Which solvable potential comes closest to a well behind a barrier?

In the continuum in three dimensions, H = −∇² + V(r) (ħ = 1, mass ½), with V(r) = 12(r² − 2)e^(−r²/2). With n radial nodes, bound the levels (n = 0, ℓ = 0) and (n = 0, ℓ = 1) by pointwise comparison with solvable potentials. Errors, in brackets, are relative to the binding energy.

Bounds are rounded outwards (lower ones down, upper ones up). Errors and the gap come from the printed numbers.

Let U be V plus the centrifugal term. If U − W ≥ c everywhere, min–max puts each level above c plus W's level, and U − W ≤ c puts it below. Each c is proved in interval arithmetic, for rounded parameters. Only some of the forms tried are listed. On each side the last is the best, leaving aside any that barely improves on a simpler one. Errors are measured from the middle of the node count's interval.

For n = 0, ℓ = 0, U = 12(r² − 2)e^(−r²/2), and a validated node count gives −10.7990 < E < −10.7989.
- The Coulomb form, W = s(s − 1)/r² − b/r, has the level −b²/(2n + 2s)². With s = 1 and b = 4.21: W = −4.21/r and U − W ≥ −10.16, tightest at r ≈ 0.47. Adding −(4.21/2)² ≈ −4.43 gives E ≥ −14.6 (35%).
- The Pöschl–Teller form, W = α²s(s − 1)/sinh²(αr) − α²b(b + 1) sech²(αr), has the level −α²(b − s − 2n)² if b > s + 2n. With α = 1.1, s = 1 and b = 4.05: W = −24.747525 sech²(1.1r) and U − W ≥ 0, tightest at r ≈ 0.54 and ∞. Adding −(1.1·3.05)² ≈ −11.256 gives E ≥ −11.26 (4.3%).
- From below, the search found no gain from moving s away from 1 in the Coulomb form.
- The oscillator form, W = s(s − 1)/r² + b²r², has the level b(4n + 2s + 1). With s = 1 and b = 4.29: W = 18.4041r² and U − W ≤ −23.062, tightest at r ≈ 0.59. Adding 4.29·3 ≈ 12.870 gives E ≤ −10.19 (5.6%).
- Pöschl–Teller, with α = 0.8, s = 1 and b = 7.23: W = −38.081856 sech²(0.8r) and U − W ≤ 14.0819, tightest at r ≈ 0 and 0.79. Adding −(0.8·6.23)² ≈ −24.8403 gives E ≤ −10.758 (0.38%).
- From above, the search found no gain from moving s away from 1 in the oscillator form.
The gap is 4.6%. This is how far the two best curves lie from U:
r | 0.15 | 0.31 | 0.54 | 0.83 | 1.2
probability inside r | 2% | 15% | 49% | 85% | 98%
Pöschl–Teller, below | 0.621 | 0.304 | 0.004 | 0.678 | 2.883
Pöschl–Teller, above | 0.008 | 0.024 | 0.027 | 0.005 | 0.366

For n = 0, ℓ = 1, U = 12(r² − 2)e^(−r²/2) + 2/r², and a validated node count gives −3.1837 < E < −3.1836.
- Pöschl–Teller, with α = 1.3, s = 2 and b = 3.58: W = 3.38/sinh²(1.3r) − 27.709916 sech²(1.3r) and U − W ≥ −0.002, tightest at r ≈ 0.77 and ∞. Adding −(1.3·1.58)² ≈ −4.219 gives E ≥ −4.23 (33%).
- The Morse form, W = α²b²(e^(−2α(r − s)) − 2e^(−α(r − s))), has the level −α²(b − n − ½)² if b > n + ½, on the whole line, which only lowers it. With α = 2.8, s = 0.55 and b = 1.22: W = 11.669056[e^(−5.6(r − 0.55)) − 2e^(−2.8(r − 0.55))] and U − W ≥ −0.023, tightest at r ≈ 0.30, 0.83 and ∞. Adding −(2.8·0.72)² ≈ −4.064 gives E ≥ −4.09 (28%).
- Kratzer, with s = 3.85 and b = 38.4: W = 10.9725/r² − 38.4/r and U − W ≤ 22.673, tightest at r ≈ 0.57 and 1.4. Adding −(38.4/7.7)² ≈ −24.870 gives E ≤ −2.19 (31%).
- Pöschl–Teller, with α = 0.87, s = 2.02 and b = 6.33: W = 1.55951676/sinh²(0.87r) − 35.11932741 sech²(0.87r) and U − W ≤ 10.958, tightest at r ≈ 0.48 and 1.0. Adding −(0.87·4.31)² ≈ −14.0603 gives E ≤ −3.102 (2.6%).

By these comparisons, the step from (n = 0, ℓ = 0) up to (n = 0, ℓ = 1) is between 6.6 and 8.2.